The order of the low levels of two electrons on four charges 3/2 (line with spacings R, 3R/2 and R, R = 1.5 bohr)

Two electrons move in the continuum around fixed point charges: X(1), X(2), X(3) and X(4) lie on a line in that order, with spacings R, 3R/2 and R, where R = 1.5. In atomic units Ĥ = h₁ + h₂ + 1/r₁₂, with h = −∇²/2 − (3/2)/r_X(1) − (3/2)/r_X(2) − (3/2)/r_X(3) − (3/2)/r_X(4). Energies omit the Coulomb energy among the centres, 2·(9/4)/1.5 + (9/4)/2.25 + 2·(9/4)/3.75 + (9/4)/5.25 ≈ 5.629. The point group is D∞h, of whose rotations about the z axis only multiples of 45° are used to sort the states. Levels are numbered 1¹Σg⁺, 2¹Σg⁺, … in each sector. How much of their order can be proved?

Bounds are rounded outwards (lower ones down, upper ones up). Gaps come from the printed numbers.

The states of h below −0.84 are counted by the eigenvalues above 1 of its Birman–Schwinger kernel. Expanding that in 1540 Sturmians, with a bound on the rest, shows that eigenvalue number 27 is at most 0.988, so there are only 26: 6×σg + 4×σu + 3×πu + 2×πg + δg + δu + φu. Gaussian orbitals |i⟩ approximate those, and πg + σg more allow for correlation. Bounds on their residuals prove h ≥ Σ eᵢ|i⟩⟨i| − 0.84(1 − P), where P projects on all 29. These are the main ones used below, with their radius about the centre of charge, their mean inverse distance from each kind of centre (which shows where they sit) and their e:

orbital | √⟨r²⟩ | ⟨1/r_X(1)⟩ | ⟨1/r_X(2)⟩ | e
1σg | 1.72 | 0.55 | 0.94 | −3.3326
1σu | 2.01 | 0.66 | 0.87 | −3.1764
2σg | 2.42 | 0.79 | 0.59 | −2.5203
2σu | 2.50 | 0.76 | 0.73 | −2.2469
1πu | 2.2 | 0.37 | 0.52 | −1.8794
3σg | 2.8 | 0.33 | 0.51 | −1.5823

Without repulsion a configuration has its bare energy, the sum of its e. A state with an electron outside P is only known to lie above −3.3326 − 0.84 = −4.1726, a ceiling on every bound from these orbitals. Bazley's projection restores part of the repulsion: by Cauchy–Schwarz, 1/r₁₂ is at least the operator that is (Q r₁₂ Q)⁻¹ on a set Q of configurations and 0 elsewhere, so that replacement lowers every level. Here Q holds all 841 products, and the true Ĥ in the same space gives upper bounds (21 s). Each gap is relative to the level's distance below the one-electron ion at −3.330.

level | leading configuration (uncertified) | its bare energy | lower | upper | gap
1¹Σg⁺ | (1σg)² 70% | −3.3326 − 3.3326 = −6.6652 | −6.212 | −6.199 | 0.45%
1³Σu⁺ | 1σg 1σu 98% | −3.3326 − 3.1764 = −6.5090 | −6.180 | −6.171 | 0.32%
1¹Σu⁺ | 1σg 1σu 86% | −3.3326 − 3.1764 = −6.5090 | −5.757 | −5.690 | 2.8%
2¹Σg⁺ | (1σu)² 61% | −3.1764 − 3.1764 = −6.3528 | −5.701 | −5.630 | 3.1%
1³Σg⁺ | 1σg 2σg 91% | −3.3326 − 2.5203 = −5.8529 | −5.478 | −5.465 | 0.61%
3¹Σg⁺ | 1σg 2σg 73% | −3.3326 − 2.5203 = −5.8529 | −5.358 | −5.317 | 2.1%
2³Σu⁺ | 1σu 2σg 76% | −3.1764 − 2.5203 = −5.6967 | −5.338 | −5.322 | 0.80%
2¹Σu⁺ | 1σu 2σg 55% | −3.1764 − 2.5203 = −5.6967 | −5.313 | −5.278 | 1.8%
3³Σu⁺ | 1σg 2σu 78% | −3.3326 − 2.2469 = −5.5795 | −5.111 | −5.074 | 2.1%
2³Σg⁺ | 1σu 2σu 90% | −3.1764 − 2.2469 = −5.4233 | −4.991 | −4.955 | 2.2%
3¹Σu⁺ | 1σg 2σu 52% | −3.3326 − 2.2469 = −5.5795 | −4.858 | −4.723 | 9.7%
4¹Σg⁺ | 1σu 2σu 45% | −3.1764 − 2.2469 = −5.4233 | −4.842 | −4.761 | 5.7%
1³Πu | 1σg 1πu 92% | −3.3326 − 1.8794 = −5.2120 | −4.825 | −4.811 | 0.95%
1¹Πu | 1σg 1πu 86% | −3.3326 − 1.8794 = −5.2120 | −4.790 | −4.768 | 1.5%
1¹Πg | 1σu 1πu 63% | −3.1764 − 1.8794 = −5.0558 | −4.720 | −4.711 | 0.65%
1³Πg | 1σu 1πu 70% | −3.1764 − 1.8794 = −5.0558 | −4.708 | −4.698 | 0.73%
5¹Σg⁺ | 1σg 3σg 46% | −3.3326 − 1.5823 = −4.9149 | −4.588 | −4.540 | 4.0%
3³Σg⁺ | 1σg 3σg 93% | −3.3326 − 1.5823 = −4.9149 | −4.569 | −4.554 | 1.2%

The same calculation puts every other level at −4.533 or above, so exactly 8·1 + 2·2 + 6·3 + 2·6 = 42 states lie lower, counting each level's spin and spatial degeneracy. The proved order is 1¹Σg⁺ < 1³Σu⁺ < {1¹Σu⁺, 2¹Σg⁺} < 1³Σg⁺ < {3¹Σg⁺, 2³Σu⁺} < 2¹Σu⁺ < 3³Σu⁺ < 2³Σg⁺ < {3¹Σu⁺, 4¹Σg⁺, 1³Πu, 1¹Πu} < 1¹Πg < 1³Πg < {5¹Σg⁺, 3³Σg⁺}, with chains of overlapping enclosures in braces. Within braces, 1³Πu lies below 1¹Πu. Repulsion puts 2³Σg⁺ below 3¹Σu⁺, although 1σu 2σu starts 0.1562 above 1σg 2σu.

Separate Temple–Lehmann bounds with correlated Gaussians narrow 1¹Σg⁺ to [−6.2004992, −6.2004718], 1³Σu⁺ to [−6.17232246, −6.17231276], 1¹Σu⁺ to [−5.7020739, −5.7019967], 2³Σu⁺ to [−5.323987, −5.323936] and 3³Σu⁺ to [−5.08032, −5.08019]. That sharpens the order to 1¹Σg⁺ < 1³Σu⁺ < 1¹Σu⁺ < 2¹Σg⁺ < 1³Σg⁺ < {3¹Σg⁺, 2³Σu⁺} < 2¹Σu⁺ < 3³Σu⁺ < 2³Σg⁺ < {3¹Σu⁺, 4¹Σg⁺, 1³Πu, 1¹Πu} < 1¹Πg < 1³Πg < {5¹Σg⁺, 3³Σg⁺}. Within braces, 1³Πu lies below 1¹Πu.

Where one configuration makes up at least half of both a triplet and a singlet of the same symmetry, the best of these enclosures test Hund's rule. The means are those of the pure configuration in each spin:

configuration | levels | ⟨r₁₂⟩ | ⟨1/r₁₂⟩ | singlet − triplet | lower level
1σg 1σu | 1³Σu⁺, 1¹Σu⁺ | 3.23, 1.44 | 0.347, 0.938 | [0.47023886, 0.47032576] | triplet
1σg 2σg | 1³Σg⁺, 3¹Σg⁺ | 2.78, 2.50 | 0.431, 0.658 | [0.107, 0.161] | triplet
1σu 2σg | 2³Σu⁺, 2¹Σu⁺ | 3.13, 2.38 | 0.432, 0.669 | [0.010936, 0.045987] | triplet
1σg 2σu | 3³Σu⁺, 3¹Σu⁺ | 2.75, 2.60 | 0.459, 0.665 | [0.22219, 0.35732] | triplet
1σg 1πu | 1³Πu, 1¹Πu | 2.70, 2.46 | 0.439, 0.528 | [0.021, 0.057] | triplet
1σu 1πu | 1³Πg, 1¹Πg | 2.78, 2.73 | 0.428, 0.478 | [−0.022, −0.003] | singlet